Barta bounds for the 6fδ level of ClC²²⁺ at R = 1

An electron in ℝ³ has H = −½Δ − 17/r_A − 6/r_B in atomic units, with A and B fixed 1 apart. With ξ = r_A+r_B and η = r_B−r_A, 6fδ is ρ²e^(2iφ)f(ξ)g(η), in cylindrical ρ and φ, where f has 2 nodes and g has one node. We enclose its energy E without any integral.

Bounds are rounded outwards (lower ones down, upper ones up). Gaps come from the printed bounds.

For E = −2p², 2r_Ar_B(H−E) acts on fg as the sum of
X = −(ξ²−1)∂² − 6ξ∂ + p²(ξ²−1) − 23ξ and Y = −(1−η²)∂² + 6η∂ + p²(1−η²) − 11η.
X's third eigenvalue α and Y's second β grow with p and cancel at 6fδ, so α + β ≥ 0 at some p proves E ≥ −2p². Barta's inequality, applied between the nodes, keeps them within the ranges of Xf/f and Yg/g for trial functions with the right numbers of nodes. These ratios have poles unless Xf and Yg vanish at the nodes.

From below, take p = 1.86, t = (ξ−1)/(ξ+1) in [0,1), and f = (ξ+1)^(3.183) e^(−1.86ξ)h(t). Then Xf/f has the term (3.72×6.183 − 23)ξ ≥ 0.00076, and the rest is −21.3898 − 16.4975t − [t(1−t)²h″ + (3 − 3.074t − 7.366t²)h′]/h. Put h = (t−0.3286)(t−0.5584)exp(∫v dt) with v ≈ 0.3457 − 0.0798t, which makes Xf vanish at 0.3286 and 0.5584. That makes the rest
−7.9248 − 0.2478t + 0.5564t² − 0.4249t³ + 0.0679t⁴ − 0.0064t⁵,
whose turning and end values are −7.9248 at t = 0, −7.9606 at 0.36, −7.9560 at 0.67 and −7.9795 at 1. Adding the ξ term's 0.00076, α ≥ −7.979.
Put g = (η−0.406)exp(∫v dη) with v = ℓ + (η−0.406)(0.188), where ℓ ≈ 1.4584 has the least degree that makes Yg vanish at 0.406. Then Yg/g = 3.4596 − 11η − 3.4596η² − (1−η²)(2.0981 + 0.5197η + 0.0353η²) + 6η(1.3821 + 0.188η) − (−6.8082 − 2.9168η − 0.376η²), the last bracket coming from differentiating the factor (η−0.406). That is
8.1697 − 0.3105η + 0.1072η² + 0.5197η³ + 0.0353η⁴,
whose turning and end values are 8.1030 at η = −1, 8.2898 at −0.54, 8.0965 at 0.38 and 8.5214 at 1. So β ≥ 8.096, α + β ≥ 0.117, and E ≥ −2(1.86)² ≥ −6.920. Here and below, coefficients are shown rounded, but each step and value uses the exact ones.

From above, take p = 1.848, and f = (ξ+1)^(3.22) e^(−1.848ξ)h(t). Then Xf/f has the term (3.696×6.22 − 23)ξ ≤ −0.01088, and the rest is −21.5611 − 16.8084t − [t(1−t)²h″ + (3 − 2.952t − 7.44t²)h′]/h. Put h = (t−0.333)(t−0.562)exp(∫v dt) with v ≈ 0.3903 − 0.1394t, which makes Xf vanish at 0.333 and 0.562. That makes the rest
−8.3850 + 0.2304t + 0.2005t² − 0.7295t³ + 0.1477t⁴ − 0.0194t⁵,
whose turning and end values are −8.3850 at t = 0, −8.3014 at 0.46 and −8.5554 at 1. Adding the ξ term's −0.01088, α ≤ −8.312.
Put g = (η−0.4)exp(∫v dη) with v = ℓ + (η−0.4)(0.14), where ℓ ≈ 1.4286 has the least degree that makes Yg vanish at 0.4. Then Yg/g = 3.4151 − 11η − 3.4151η² − (1−η²)(2.0240 + 0.3843η + 0.0196η²) + 6η(1.3726 + 0.14η) − (−6.8629 − 2.8571η − 0.28η²)
= 8.2540 − 0.2917η − 0.2908η² + 0.3843η³ + 0.0196η⁴,
whose turning and end values are 7.8903 at η = −1, 8.3052 at −0.31, 8.0392 at 0.78 and 8.0754 at 1. So β ≤ 8.306, α + β ≤ −0.006, and E ≤ −2(1.848)² ≤ −6.830.

At p = 1.86, α's floor −7.979 becomes −9.79 with the node 0.3286 at 0.3186, −19.25 with the node 0.3286 at 0.3386, −30.09 with the node 0.5584 at 0.5484 and −10.74 with the node 0.5584 at 0.5684. At p = 1.86, β's floor 8.096 becomes 6.38 with the node 0.406 at 0.356, 6.40 with the node 0.406 at 0.456 and 6.51 without the coefficient 0.188. Without (ξ+1)^(3.183), Xf/f would fall like −11.84ξ and give no bound.

Tuning p, the nodes and the polynomials in the two exponents, of the listed degrees in t and η, gives these bounds on E. It starts from a fit to the finite-difference results below. The slack is how far the floors lie under α and β at the true p.
degrees | lower | upper | gap/(−E) | slack under α, β | time
2, 1 | −7.12 | −6.79 | 4.8% | 0.008, 1 | 0.1 s
2, 2 | −6.892 | −6.852 | 0.58% | 0.008, 0.1 | 0.1 s
3, 3 | −6.8659 | −6.8622 | 0.054% | 0.0001, 0.01 | 0.1 s
3, 4 | −6.86335 | −6.86298 | 0.0054% | 0.0001, 0.0003 | 0.1 s
4, 5 | −6.863258 | −6.863236 | 0.00032% | 2×10⁻⁵, 1×10⁻⁵ | 0.2 s
5, 7 | −6.8632507 | −6.8632495 | 1.7×10⁻⁵% | <10⁻⁶, <10⁻⁶ | 0.2 s

Finite differences, uncertified, give E ≈ −6.86325 and α = −β ≈ −8.209, with f vanishing at t ≈ 0.331 and 0.561 and g vanishing at η ≈ 0.405.